20 free fermions in a polyomino of 16 squares

· · A B · ·
· · C D · ·
· · E F · ·
· G H I J K
L M N O P ·

A to P are unit squares. Spinless fermions fill the lowest 20 levels λₙ of the continuum −∇² in their union, which has hard walls. Bound each level and the total energy. Which level is sin πx sin πy?

Bounds are rounded outwards (lower ones down, upper ones up). Gaps and percentages come from the printed bounds.

With area 16, the Li–Yau bound on the sum is 2π×20²/16 ≥ 157.0. Cutting the region into rectangles, and freeing each side that isn't entirely wall, lowers every level. A rectangle's levels are π² times the sum of (half-waves/length)² along x and y:

piece | size | hard on | levels/π²
ABCDEF | 2×3 | left, right, top | (1/2)² + (1/6)² = 5/18; (1/2)² + (1/2)² = 1/2; (1/2)² + (5/6)² = 17/18; 1 + (1/6)² = 37/36; 1 + (1/2)² = 5/4; (1/2)² + (7/6)² = 29/18; too high: 1 + (5/6)² = 61/36
GHIJMNOP | 4×2 | bottom | 0 + (1/4)² = 1/16; (1/4)² + (1/4)² = 1/8; (1/2)² + (1/4)² = 5/16; 0 + (3/4)² = 9/16; (1/4)² + (3/4)² = 5/8; (3/4)² + (1/4)² = 5/8; (1/2)² + (3/4)² = 13/16; 1 + (1/4)² = 17/16; (3/4)² + (3/4)² = 9/8; 0 + (5/4)² = 25/16; 1 + (3/4)² = 25/16; (1/4)² + (5/4)² = 13/8; (5/4)² + (1/4)² = 13/8; too high: (1/2)² + (5/4)² = 29/16
K | 1×1 | right, bottom, top | (1/2)² + 1 = 5/4; too high: (3/2)² + 1 = 13/4
L | 1×1 | left, bottom, top | (1/2)² + 1 = 5/4; too high: (3/2)² + 1 = 13/4

Hard partitions raise every level:

piece | size | levels/π²
ABCDEF | 2×3 | (1/2)² + (1/3)² = 13/36; (1/2)² + (2/3)² = 25/36; 1 + (1/3)² = 10/9; (1/2)² + 1 = 5/4; 1 + (2/3)² = 13/9; 1 + 1 = 2; (1/2)² + (4/3)² = 73/36; (3/2)² + (1/3)² = 85/36; too high: (3/2)² + (2/3)² = 97/36
GHIJMNOP | 4×2 | (1/4)² + (1/2)² = 5/16; (1/2)² + (1/2)² = 1/2; (3/4)² + (1/2)² = 13/16; (1/4)² + 1 = 17/16; (1/2)² + 1 = 5/4; 1 + (1/2)² = 5/4; (3/4)² + 1 = 25/16; (5/4)² + (1/2)² = 29/16; 1 + 1 = 2; (1/4)² + (3/2)² = 37/16; too high: (1/2)² + (3/2)² = 5/2
K, L | 1×1 | 1 + 1 = 2; too high: 1 + 2² = 5

Crouzeix–Raviart levels μₙ on triangles of diameter at most h give 1/λₙ ≤ 1/μₙ + (0.1893h)² (Liu). This proves λ₂₄ ≥ 24.8, which lets the Lehmann–Goerisch method turn 23 piecewise polynomial Ritz functions into lower bounds. Level by level, there are four lower bounds and two upper ones:

n | ≥ cut | ≥ enclosing 6×5 box | ≥ Liu | ≥ Lehmann | ≤ Ritz | ≤ partitioned
1 | 0.61 | 0.66 | 2.10 | 2.1171 | 2.1172 | 3.09
2 | 1.23 | 1.49 | 3.42 | 3.4327 | 3.4328 | 3.57
3 | 2.74 | 1.85 | 4.45 | 4.4958 | 4.4959 | 4.94
4 | 3.08 | 2.67 | 5.32 | 5.3561 | 5.3562 | 6.86
5 | 4.93 | 2.86 | 7.18 | 7.2565 | 7.2566 | 8.02
6 | 5.55 | 3.82 | 8.25 | 8.3285 | 8.3286 | 10.49
7 | 6.16 | 4.04 | 9.44 | 9.5726 | 9.5728 | 10.97
8 | 6.16 | 4.64 | 10.53 | 10.6625 | 10.6626 | 12.34
9 | 8.01 | 4.78 | 11.06 | 11.1824 | 11.1825 | 12.34
10 | 9.32 | 5.96 | 11.37 | 11.4958 | 11.4959 | 12.34
11 | 10.14 | 6.02 | 12.47 | 12.6511 | 12.6512 | 14.26
12 | 10.48 | 6.59 | 13.64 | 13.8156 | 13.8158 | 15.43
13 | 11.10 | 7.24 | 13.76 | 13.9506 | 13.9508 | 17.89
14 | 12.33 | 7.41 | 15.34 | 15.5660 | 15.5662 | 19.74
15 | 12.33 | 7.93 | 16.50 | 16.7778 | 16.7782 | 19.74
16 | 12.33 | 8.43 | 16.70 | 16.9811 | 16.9813 | 19.74
17 | 15.42 | 8.78 | 17.72 | 18.0150 | 18.0153 | 19.74
18 | 15.42 | 10.14 | 19.35 | 19.7391 | 19.7393 | 20.02
19 | 15.90 | 10.26 | 20.68 | 21.0550 | 21.0585 | 22.83
20 | 16.03 | 10.40 | 21.66 | 22.1183 | 22.1213 | 23.31

Below, bracketing sums the cut and partitioned columns, and the finer Liu row and the last row sum theirs. The other rows are separate runs. Rows with a polynomial degree use Lehmann–Goerisch and Ritz, on meshes that are plain or graded towards the re-entrant corners. Liu's totals are compared with the last upper bound.

method | size | total ≥ | total ≤ | gap/upper | time
bracketing | 4 and 4 pieces | 179 | 278 | 36% | –
Liu, h = 0.50 | 362 edges | 199.2 | – | 19% | 0.1 s
Liu, h = 0.13 | 6056 edges | 240.9 | – | 1.5% | 1.4 s
degree 2 | 107 functions | no bound, as Ritz value 23 is 28.15 | 264.7 | – | 10 ms
degree 3 | 256 functions | 233 | 246 | 5.3% | 50 ms
degree 3, graded | 664 functions | 238.2 | 245.3 | 2.9% | 90 ms
degree 5, graded | 3066 functions | 244.5696 | 244.5790 | 0.0038% | 0.4 s

The function sin πx sin πy vanishes on every grid line, so 2π² = 19.739… is an exact level. Only the enclosure of λ₁₈ contains it, so it is that level, and simple. It has 16 nodal domains, where Courant's theorem allows 18.